Density-matrix conditions for a triakis tetrahedron in the attractive Hubbard model

The eight sites have one orbital each, and the 18 bonds are 1–2–3–4, 1–3, 1–4, 1–5, 1–6, 1–7, 2–4, 2–5, 2–6, 2–8, 3–5, 3–7, 3–8, 4–6, 4–7 and 4–8. The Hamiltonian is H = −t Σ hᵢⱼ + U Σ nᵢ↑nᵢ↓, where hᵢⱼ = Σσ (c†ᵢσ cⱼσ + h.c.) hops along a bond. Here t = 1 and U = −4, so energies are in units of t.

We bound E₀, the lowest energy of this finite lattice model with eight electrons and any spin, by minimizing ⟨H⟩ under conditions that every two-electron density matrix obeys. The dual solutions are verified in interval arithmetic.

Bounds are rounded outwards (lower ones down, upper ones up, after a tiny safety margin that can shift even round values). Gaps, gains and their percentages come from the printed numbers.

The one-electron levels are −4.854, −0.618 (three times), 1.618 (three times) and 1.854, so eight free electrons close a shell below a gap of 2.236. The best determinant found gives E₀ ≤ −22.989 and a Lanczos vector of spin 0 over 4900 determinants gives E₀ ≤ −23.668, a correlation energy of 0.679.

Averaged over spin rotations and the 24 permutations of the sites that preserve H, the one- and two-electron density matrices have 87 distinct entries, which fix ⟨H⟩ and are tied by ⟨Σnᵢ⟩ = 8 and ⟨c†c(Σnᵢ − 8)⟩ = 0. Condition D asks for ⟨A†A⟩ ≥ 0 for every combination A of products cc, which gives blocks of 36 singlet and 28 triplet pairs. Alone, it lets all 28 electron pairs take the ground state of two electrons with the one-body terms divided by 7. That energy is at least −4.1297 for a singlet and −0.7818 for a triplet, so E₀ ≥ 28×(−4.1297) = −115.6316. This puts 2.88 electrons in one orbital.

Q does the same for c†c†, and G for c†c less a constant, with 64 charge and 64 spin operators. T1 and T2 ask for ⟨A†A + AA†⟩ ≥ 0 with A made of ccc or of c†cc, in which three-electron terms cancel; T2 has 512 spin-½ and 224 spin-3/2 operators. Symmetry splits the blocks further.

conditions | largest block | seconds | E₀ ≥ | gap/correlation energy
DQ | 12 | 0.05 | −112.001 | 13009%
DG | 16 | 0.1 | −24.140 | 70%
DQG | 16 | 0.1 | −24.111 | 65%
DQG + T1 | 42 | 0.4 | −23.877 | 31%
DQG + T2 terms within a bond | 29 | 0.2 | −24.089 | 62%
DQG + T2 terms on any two sites | 44 | 0.3 | −23.933 | 39%
DQG + T1 + T2 | 128 | 3.3 | −23.733 | 9.6%

The optima found violate the missing conditions by these lowest eigenvalues, for A with a unit vector of coefficients over distinct products of spin orbitals.

optimum | Q (singlet, triplet) | G (charge, spin) | T1 (spin ½, 3/2) | T2 (spin ½, 3/2)
D | −1.3, −1.1 | −5.9, −8.6 | −1.9, −1.8 | −8.6, −8.6
DQ | imposed | ≈ 0, −3.0 | −0.50, −0.50 | −3.0, −3.0
DG | −0.023, −0.0015 | imposed | −0.054, −0.0070 | −0.085, −0.054
DQG | imposed | imposed | −0.058, −0.0026 | −0.10, −0.063
DQG + T1 | imposed | imposed | imposed | −0.015, −0.010

A most violated T2 operator at the DQG optimum has 2%, 58% and 40% of its weight on one, two and three sites. Of the 0.378 that T1 and T2 gain together, T1 alone brings 62% and T2 within bonds 6%. Taking one block out of DQG lowers its unrounded bound by 87.890 for G's spin block, 0.029 for Q's singlets, 0.011 for D's singlets, 0.010 for G's charge block and 0.002 for D's triplets, and by under 0.001 for Q's triplets. Some of the uncertified optimal moments compare with the symmetry-averaged trial state's as follows.

moment | DQ | DQG | all five | trial state
⟨n₁⟩ | 1.000 | 0.578 | 0.536 | 0.515
⟨n₅⟩ | 1.000 | 1.422 | 1.464 | 1.486
⟨n₁↑n₁↓⟩ | 3.500 | 0.177 | 0.134 | 0.119
⟨n₅↑n₅↓⟩ | 3.500 | 0.604 | 0.619 | 0.628
⟨h₁₂⟩ | 0.000 | 0.462 | 0.493 | 0.499
⟨h₁₅⟩ | 0.000 | 0.737 | 0.727 | 0.727
⟨S₁·S₂⟩ | 0.000 | −0.015 | −0.023 | −0.024
⟨S₁·S₅⟩ | 0.000 | −0.036 | −0.040 | −0.041
natural occupation 3 | 1.000 | 1.888 | 1.885 | 1.899
natural occupation 4 | 1.000 | 1.888 | 1.885 | 1.899
natural occupation 5 | 1.000 | 0.122 | 0.162 | 0.159
natural occupation 6 | 1.000 | 0.101 | 0.075 | 0.061

As the electron number N varies, the first three rungs give these lower bounds.

N | best determinant | trial spin | E₀ ≤ | DQ | DG | DQG | last gap/correlation energy
4 | −14.434 | 0 | −15.063 | −27.753 | −15.159 | −15.157 | 15%
5 | −15.680 | 1/2 | −16.237 | −42.871 | −17.468 | −17.458 | 219%
6 | −18.448 | 0 | −19.435 | −62.174 | −19.736 | −19.722 | 29%
7 | −20.007 | 1/2 | −20.615 | −85.330 | −21.965 | −21.948 | 219%
8 | −22.989 | 0 | −23.668 | −112.001 | −24.140 | −24.111 | 65%
9 | −23.481 | 1/2 | −23.926 | −89.910 | −25.507 | −25.144 | 274%
10 | −25.149 | 0 | −25.908 | −70.205 | −26.598 | −26.138 | 30%